Anticommuting sets for the transverse-field Ising model on an infinite decorated chain of four sites per cell

Each site has a spin ½ with Pauli matrices X, Y, Z, and a string is a product of these. H is the sum of h over all shifts of the site numbers by multiples of 4. Enclose the ground-state energy per cell, e₀, for
  (a) h = −Z₁Z₃ − Z₁Z₅ − Z₂Z₄ − Z₃Z₄ − Z₄Z₅ − Z₄Z₈ − 4X₁ − 4X₂ − 4X₃ − 4X₄
  (b) h = −Z₁Z₃ − Z₁Z₅ − 3Z₂Z₄ − 3Z₃Z₄ − 3Z₄Z₅ − Z₄Z₈ − 2X₁ − 2X₂ − 4X₃ − 4X₄
  (c) h = −Z₁Z₃ − Z₁Z₅ − 2Z₂Z₄ − Z₃Z₄ − 2Z₄Z₅ − Z₄Z₈ − X₁ − X₂ − 5X₃ − X₄

Bounds are rounded outwards (lower ones down, upper ones up). Percentages come from the rounded numbers as printed.

(a) Giving each term its own lowest eigenvalue, e₀ ≥ −22. After averaging the state over shifts, a string and its shifts have the same mean. These terms anticommute:
  Z₁Z₃ with X₁, X₃
  Z₁Z₅ with X₁, X₅
  Z₂Z₄ with X₂, X₄
  Z₃Z₄ with X₃, X₄
  Z₄Z₅ with X₄, X₅
  Z₄Z₈ with X₄, X₈
A sum Σ aP of mutually anticommuting strings squares to Σ a², so it is at least −√(Σ a²). Splitting the terms into such groups,
  −4X₁ − Z₁Z₃ ≥ −√(16 + 1) = −√17
  −4X₂ − Z₂Z₄ ≥ −√(16 + 1) = −√17
  −4X₃ − Z₃Z₄ ≥ −√(16 + 1) = −√17
  −4X₄ − Z₄Z₅ ≥ −√(16 + 1) = −√17
  −Z₁Z₅ − Z₄Z₈ ≥ −2 (term by term)
and e₀ ≥ −2 − 4√17 ≥ −18.4925.

Putting a = ⟨P⟩ gives Σ⟨P⟩² ≤ 1 on any such set. These inequalities can be added with weights, even where the sets overlap. The weighted sets
  1 × {Z₁Z₃, X₁}
  2 × {Z₁Z₃, X₃}
  5 × {Z₂Z₄, X₂}
  3 × {Z₃Z₄, X₃}
  3 × {Z₁Z₅, X₁}
  2 × {Z₄Z₅, X₄}
  1 × {Z₄Z₅, X₅}
  3 × {Z₄Z₈, X₄}
add up to 3⟨Z₁Z₃⟩² + 3⟨Z₁Z₅⟩² + 5⟨Z₂Z₄⟩² + 3⟨Z₃Z₄⟩² + 3⟨Z₄Z₅⟩² + 3⟨Z₄Z₈⟩² + 5⟨X₁⟩² + 5⟨X₂⟩² + 5⟨X₃⟩² + 5⟨X₄⟩² ≤ 20. By Cauchy–Schwarz, with each squared coupling divided by its coefficient in that sum,
  ⟨h⟩² ≤ 20·(1/3 + 1/3 + 1/5 + 1/3 + 1/3 + 1/3 + 16/5 + 16/5 + 16/5 + 16/5) = 880/3,
so e₀ ≥ −17.1270.

For an upper bound, take these blocks side by side (unnormalized, with Z = 1 on ↑), repeated every four sites:
  7|↑↑⟩ + 6|↑↓⟩ + 6|↓↑⟩ + 7|↓↓⟩ on sites 1 and 3, with ⟨X₁⟩ = ⟨X₃⟩ = 84/85, ⟨Z₁⟩ = ⟨Z₃⟩ = 0, ⟨Z₁Z₃⟩ = 13/85
  7|↑↑⟩ + 6|↑↓⟩ + 6|↓↑⟩ + 7|↓↓⟩ on sites 2 and 4, with ⟨X₂⟩ = ⟨X₄⟩ = 84/85, ⟨Z₄⟩ = 0, ⟨Z₂Z₄⟩ = 13/85
A term's mean is the product of its parts' means in the blocks. This gives ⟨h⟩ = −13/85 − 13/85 − 4·(84/85) − 4·(84/85) − 4·(84/85) − 4·(84/85) = −274/17 ≤ −16.1176.

Hence −17.1270 ≤ e₀ ≤ −16.1176, a gap of 6.3% of the trial energy's depth below the spectrum's mean (at 0). A ring of 12 sites gives −16.423 (uncertified).

(b) Term by term, e₀ ≥ −24. Grouping the terms,
  −2X₁ − Z₁Z₃ ≥ −√(4 + 1) = −√5
  −2X₂ − 3Z₂Z₄ ≥ −√(4 + 9) = −√13
  −4X₃ − 3Z₃Z₄ ≥ −√(16 + 9) = −5
  −4X₄ − 3Z₄Z₅ ≥ −√(16 + 9) = −5
  −Z₁Z₅ − Z₄Z₈ ≥ −2 (term by term)
and e₀ ≥ −12 − √5 − √13 ≥ −17.8417.

The weighted sets
  1 × {Z₁Z₃, X₃}
  2 × {Z₂Z₄, X₂}
  1 × {Z₂Z₄, X₄}
  3 × {Z₃Z₄, X₃}
  1 × {Z₁Z₅, X₁}
  2 × {Z₄Z₅, X₄}
  1 × {Z₄Z₅, X₅}
  1 × {Z₄Z₈, X₄}
add up to ⟨Z₁Z₃⟩² + ⟨Z₁Z₅⟩² + 3⟨Z₂Z₄⟩² + 3⟨Z₃Z₄⟩² + 3⟨Z₄Z₅⟩² + ⟨Z₄Z₈⟩² + 2⟨X₁⟩² + 2⟨X₂⟩² + 4⟨X₃⟩² + 4⟨X₄⟩² ≤ 12. By Cauchy–Schwarz,
  ⟨h⟩² ≤ 12·(1 + 1 + 9/3 + 9/3 + 9/3 + 1 + 4/2 + 4/2 + 16/4 + 16/4) = 288,
so e₀ ≥ −12√2 ≥ −16.9706.

For an upper bound, take these blocks side by side, repeated every four sites:
  |↑⟩ + 5|↓⟩ on site 1, with ⟨X₁⟩ = 5/13, ⟨Z₁⟩ = −12/13
  |↑⟩ + 3|↓⟩ on site 2, with ⟨X₂⟩ = 3/5, ⟨Z₂⟩ = −4/5
  |↑↑⟩ + 3|↑↓⟩ + |↓↑⟩ + 6|↓↓⟩ on sites 3 and 4, with ⟨X₃⟩ = 38/47, ⟨Z₃⟩ = −27/47, ⟨X₄⟩ = 18/47, ⟨Z₄⟩ = −43/47, ⟨Z₃Z₄⟩ = 27/47
This gives ⟨h⟩ = −(−12/13)·(−27/47) − (−12/13)·(−12/13) − 3·(−4/5)·(−43/47) − 3·(27/47) − 3·(−43/47)·(−12/13) − (−43/47)·(−43/47) − 2·(5/13) − 2·(3/5) − 4·(38/47) − 4·(18/47) ≤ −15.4072.

Hence −16.9706 ≤ e₀ ≤ −15.4072, a gap of 10% of the trial energy's depth below the spectrum's mean (at 0). A ring of 12 sites gives −15.548.

(c) Term by term, e₀ ≥ −16. Grouping the terms,
  −X₁ − Z₁Z₃ ≥ −√(1 + 1) = −√2
  −X₂ − 2Z₂Z₄ ≥ −√(1 + 4) = −√5
  −5X₃ − Z₃Z₄ ≥ −√(25 + 1) = −√26
  −X₄ − 2Z₄Z₅ ≥ −√(1 + 4) = −√5
  −Z₁Z₅ − Z₄Z₈ ≥ −2 (term by term)
and e₀ ≥ −2 − √2 − 2√5 − √26 ≥ −12.9854.

The weighted sets
  5 × {Z₁Z₃, X₃}
  4 × {Z₂Z₄, X₂}
  5 × {Z₃Z₄, X₃}
  2 × {Z₁Z₅, X₁}
  2 × {Z₄Z₅, X₄}
  2 × {Z₄Z₅, X₅}
  2 × {Z₄Z₈, X₄}
add up to 5⟨Z₁Z₃⟩² + 2⟨Z₁Z₅⟩² + 4⟨Z₂Z₄⟩² + 5⟨Z₃Z₄⟩² + 4⟨Z₄Z₅⟩² + 2⟨Z₄Z₈⟩² + 4⟨X₁⟩² + 4⟨X₂⟩² + 10⟨X₃⟩² + 4⟨X₄⟩² ≤ 22. By Cauchy–Schwarz,
  ⟨h⟩² ≤ 22·(1/5 + 1/2 + 4/4 + 1/5 + 4/4 + 1/2 + 1/4 + 1/4 + 25/10 + 1/4) = 1463/10,
so e₀ ≥ −12.0955.

For an upper bound, take these blocks side by side, repeated every four sites:
  4|↑⟩ + |↓⟩ on site 2, with ⟨X₂⟩ = 8/17, ⟨Z₂⟩ = 15/17
  3|↑⟩ + 2|↓⟩ on site 3, with ⟨X₃⟩ = 12/13, ⟨Z₃⟩ = 5/13
  7|↑↑⟩ + |↑↓⟩ + |↓↑⟩ on sites 4 and 5, with ⟨X₄⟩ = ⟨X₅⟩ = 14/51, ⟨Z₄⟩ = ⟨Z₅⟩ = 49/51, ⟨Z₄Z₅⟩ = 47/51
This gives ⟨h⟩ = −(49/51)·(5/13) − (49/51)·(49/51) − 2·(15/17)·(49/51) − (5/13)·(49/51) − 2·(47/51) − (49/51)·(49/51) − 14/51 − 8/17 − 5·(12/13) − 14/51 ≤ −11.7589.

Hence −12.0955 ≤ e₀ ≤ −11.7589, a gap of 2.9% of the trial energy's depth below the spectrum's mean (at 0). A ring of 12 sites gives −11.824.